Temple's inequality for a quadratic-plus-sextic potential in three dimensions

(a) A particle in three dimensions has H = −∇² + V with V = r⁶/5 + r²/2 (ħ²/2m = 1). E₀ is its lowest energy with angular momentum ℓ = 1. Enclose E₀ from the mean and variance of H in simple states, with a proved bound on the next level.
(b) As in (a), with V = r⁶/5 + 4r².

Bounds are rounded outwards (lower ones down, upper ones up), and energy variances are rounded up. Gaps and percentages come from the rounded numbers as printed.

(a) Writing ψ = rYf(r), with Y a spherical harmonic, makes f a radial function in 5 dimensions, with ∇²f = f″ + 4f′/r and weight r⁴.

Let E₁ be the next level in this sector. The harmonic potential V₀ = 4r² has levels eₙ = 2(4n + 5). Since
  V − V₀ + 17/3 = r⁶/5 − 7r²/2 + 17/3 = (1/5)r²(r² − 5/2)² + (r² − 19/8)² + 5/192 ≥ 0
min–max gives E₁ ≥ 18 − 17/3 = 37/3.

If E₁ ≥ ρ, then (H − E₀)(H − ρ) ≥ 0, so a state of mean energy η < ρ and variance σ² gives Temple's bounds η − σ²/(ρ − η) ≤ E₀ ≤ η. Take ρ = 37/3.

For f = φ = e^(−r²), (H − 10)f = (r⁶/5 − 7r²/2)φ. Averaging over the normalized φ², ⟨rⁿ⁺²⟩/⟨rⁿ⟩ = (n + 5)/4, so ⟨r²⟩ = 5/4, ⟨r⁴⟩ = 35/16, ⟨r⁶⟩ = 315/64, ⟨r⁸⟩ = 3465/256 and ⟨r¹²⟩ = 675675/4096. Then
  (f, (H − 10)f) = ⟨r⁶/5 − 7r²/2⟩ = 63/64 − 35/8 = −217/64
  ‖(H − 10)f‖² = ⟨r¹²/25 − 7r⁸/5 + 49r⁴/4⟩ = 27027/4096 − 4851/256 + 1715/64 = 59171/4096
so η = 10 − 217/64 = 423/64 and σ² = 59171/4096 − (217/64)² = 6041/2048. Thus E₀ ≥ 423/64 − (6041/2048)/(37/3 − 423/64) = 61233/10048 > 6.09.

So 6.09 ≤ E₀ ≤ 6.61, a gap of 8.1% of the height above the bottom of the well. Numerically (uncertified) E₀ ≈ 6.399. On the same scale the lower bound misses it by 4.8%, and the upper by 3.3%. By Eckart's inequality this state has a squared overlap of at least (ρ − η)/(ρ − E₀) ≥ (1099/192)/(37/3 − 6.09) ≥ 0.916 with the true one.

(b) The harmonic potential V₀ = 25r²/4 has levels eₙ = (5/2)(4n + 5). Since
  V − V₀ + 16/5 = r⁶/5 − 9r²/4 + 16/5 = (r² − 2)²(r²/5 + 4/5) + 3r²/20 ≥ 0
min–max gives E₁ ≥ 45/2 − 16/5 = 193/10.

Take ρ = 193/10.

For f = φ = e^(−5r²/4), (H − 25/2)f = (r⁶/5 − 9r²/4)φ. Averaging over the normalized φ², ⟨rⁿ⁺²⟩/⟨rⁿ⟩ = (n + 5)/5, so ⟨r²⟩ = 1, ⟨r⁴⟩ = 7/5, ⟨r⁶⟩ = 63/25, ⟨r⁸⟩ = 693/125 and ⟨r¹²⟩ = 27027/625. Then
  (f, (H − 25/2)f) = ⟨r⁶/5 − 9r²/4⟩ = 63/125 − 9/4 = −873/500
  ‖(H − 25/2)f‖² = ⟨r¹²/25 − 9r⁸/10 + 81r⁴/16⟩ = 27027/15625 − 6237/1250 + 567/80 = 956907/250000
so η = 25/2 − 873/500 = 5377/500 and σ² = 956907/250000 − (873/500)² < 0.78. Thus E₀ ≥ 5377/500 − 0.78/(193/10 − 5377/500) > 10.662.

So 10.662 ≤ E₀ ≤ 10.754, a gap of 0.86% of the height above the bottom of the well. Numerically (uncertified) E₀ ≈ 10.7074. On the same scale the lower bound misses it by 0.42%, and the upper by 0.44%. By Eckart's inequality this state has a squared overlap of at least (ρ − η)/(ρ − E₀) ≥ (4273/500)/(193/10 − 10.662) ≥ 0.989 with the true one.